Exactly solvable pieces for the SU(3) Heisenberg model on the triangle-decorated dice lattice, J = (1, 1, 1)

SU(3) spins, each with three colours, sit on the infinite dice lattice with an extra site joined to both ends of every bond. Its 2D cell has nine sites (A, B1, B2, C1 to C6), and B1(1,0) is B1 shifted by (1,0) cells. Each cell's 18 bonds form three symmetry classes:
class 1, J₁ = 1: A–B1, A–B1(1,0), A–B1(0,1), A–B2, A–B2(−1,0), A–B2(0,−1) (original bonds, making a connected net)
class 2, J₂ = 1: B1–C1, B1–C3(0,−1), B1–C4, B2–C2, B2–C5, B2–C6(0,1) (making three-arm stars)
class 3, J₃ = 1: A–C1(1,0), A–C2, A–C3, A–C4, A–C5(−1,0), A–C6 (making six-arm stars)
H = Σ J Pᵢⱼ counts each bond once, and Pᵢⱼ swaps two sites' colours. Bound the ground-state energy per site, e.

Decimal bounds are rounded outwards (lower ones down, upper ones up). Gaps and percentages come from the printed numbers.

Let pₖ be the mean of ⟨P⟩ over class k. The classes have 2/3, 2/3 and 2/3 bonds per site, so e = (2/3)p₁ + (2/3)p₂ + (2/3)p₃. An operator inequality on a small piece, averaged over its symmetry copies, constrains p₁, p₂ and p₃ in any state. Minimizing e under such constraints gives a lower bound. A piece's sites are numbered as listed. The sum C of all swaps within a set equals Σ (column − row) over the boxes of its Young diagram, which has at most three rows, and subsets' diagrams combine by the Littlewood–Richardson rule. Diagrams are given by row lengths, in the order of the C terms.

Single bonds allow −1 ≤ p₁, p₂, p₃ ≤ 1, so e ≥ −2, with the optimum p = (−1, −1, −1).

Stars.
(a) On the six-arm star {A, C2, C3, C4, C6, C1(1,0), C5(−1,0)}, P₁₂+P₁₃+P₁₄+P₁₅+P₁₆+P₁₇ = C(1…7) − C(2…7) has minimum −2, at [3,3,1] [3,3] (C = 1, 3), [4,2,1] [4,2] (C = 3, 5) and [5,1,1] [5,1] (C = 7, 9), and next −1. Its six bonds of class 3 give 6p₃ ≥ −2, which the last optimum's −6 violates.
(b) The six-arm star {B1, A, C1, C4, A(−1,0), A(0,−1), C3(0,−1)} has the levels of (a). Its bonds 1–2, 1–5, 1–6 (class 1) and 1–3, 1–4, 1–7 (class 2) give 3p₁ + 3p₂ ≥ −2, which the last optimum's −6 violates.
By (a) and (b), e = (1/9)(6p₃) + (2/9)(3p₁ + 3p₂) ≥ −2/9 − 4/9 = −2/3, now at p = (0, −2/3, −1/3).

Simplices gain nothing, as p = (0, −2/3, −1/3) still satisfies the one inequality kept for these pieces: p₁ + p₂ + p₃ ≥ −3, from equal weights on the triangle {A, B1, C4}.

Complete multipartite pieces.
(c) On the square {A, A(1,0), B2, B1(1,0)} (opposite corners first), P₁₃+P₁₄+P₂₃+P₂₄ = C(1…4) − C(3,4) − C(1,2) has minimum −2, at [2,1,1] [2] [1,1] (C = −2, 1, −1) and [2,2] [2] [2] (C = 0, 1, 1), up to swapping like groups of sites, and next 0, for example at [2,1,1] [1,1] [1,1] (C = −2, −1, −1). Its four bonds of class 1 give 4p₁ ≥ −2, which the last optimum's 0 satisfies.
They gain nothing, as p = (0, −2/3, −1/3) still satisfies the one inequality kept for these pieces.

Pieces with weighted inner bonds gain nothing, as p = (0, −2/3, −1/3) still satisfies all 16 inequalities kept for these pieces, which aren't listed here.

Trial states give upper bounds.
A group of n sites, antisymmetrized in n colours, has P = −1 inside. Between groups of n and m sites with s colours in common, ⟨P⟩ = s/(nm).
Colour {A, C2, C1(1,0)} with 1,2,3, {B1, A(0,−1), C3(0,−1)} with 1,2,3, {B2, C5, C6(0,1)} with 1,2,3, {C3} with 1, {C4} with 1, {C6, B2(0,−1), C2(0,−1)} with 1,2,3, {B1(0,1), C1(0,1), C4(0,1)} with 1,2,3 and {C5(0,1)} with 1, and repeat by (1,0) and (1,−2). Then p₁ = (−1 + 11 × 1/3)/12 = 2/9, p₂ = (7 × (−1) + 5 × 1/3)/12 = −4/9 and p₃ = (3 × (−1) + 9 × 1/3)/12 = 0, so e ≤ −4/27 < −0.1481.
Random colours have e = 2/3, and the trial state gains 22/27 on that.

Each row keeps the pieces above it, except in the last column. Gaps run from the exact fractions above to the −4/27 of the trial state, relative to that gain.
pieces added | inequalities kept for these pieces (the strongest for each left side) | e ≥ | gap | e ≥ from these and single bonds
single bonds | 6 | −2.0000 | 227% | −2.0000
stars | 14 | −0.6667 | 64% | −0.6667
simplices | 1 | −0.6667 | 64% | −2.0000
complete multipartite pieces | 1 | −0.6667 | 64% | −1.6667
pieces with weighted inner bonds | 16 | −0.6667 | 64% | −2.0000
The last column also rests on:
  for complete multipartite pieces, e = (2/3)p₂ + (2/3)p₃ + (1/6)(4p₁) ≥ −2/3 − 2/3 − 1/3 = −5/3
Of the inequalities kept in all rows together, 28 aren't printed above, as no bound in the table needs them.

So −0.6667 ≤ e ≤ −0.1481. The trial state leaves slack 2 in (a) and 4/3 in (b). Multiplied by 1/9 and 2/9, that is 43% and 57% of the gap of 14/27. With e ≤ −4/27, single bonds and the lettered inequalities force p₁ ≥ −0.500; p₂ ≤ 0.612; −0.334 ≤ p₃ ≤ 0.445.

With unweighted pieces alone, the bound depends on the number of colours as follows:
colours | inequalities that decide | e ≥
2 | p₁ + p₂ + p₃ ≥ 0 (triangle) | 0
3 | 6p₃ ≥ −2 (six-arm star); 3p₁ + 3p₂ ≥ −2 (six-arm star) | −2/3
4 | 6p₃ ≥ −3 (six-arm star); 3p₁ + 3p₂ ≥ −3 (six-arm star) | −1
5 | p₂ ≥ −1 (bond); 6p₁ + 6p₃ ≥ −4 (twelve-arm star) | −10/9
6 | p₂ ≥ −1 (bond); 6p₁ + 6p₃ ≥ −5 (twelve-arm star) | −11/9
8 | p₂ ≥ −1 (bond); 6p₁ + 6p₃ ≥ −7 (twelve-arm star) | −13/9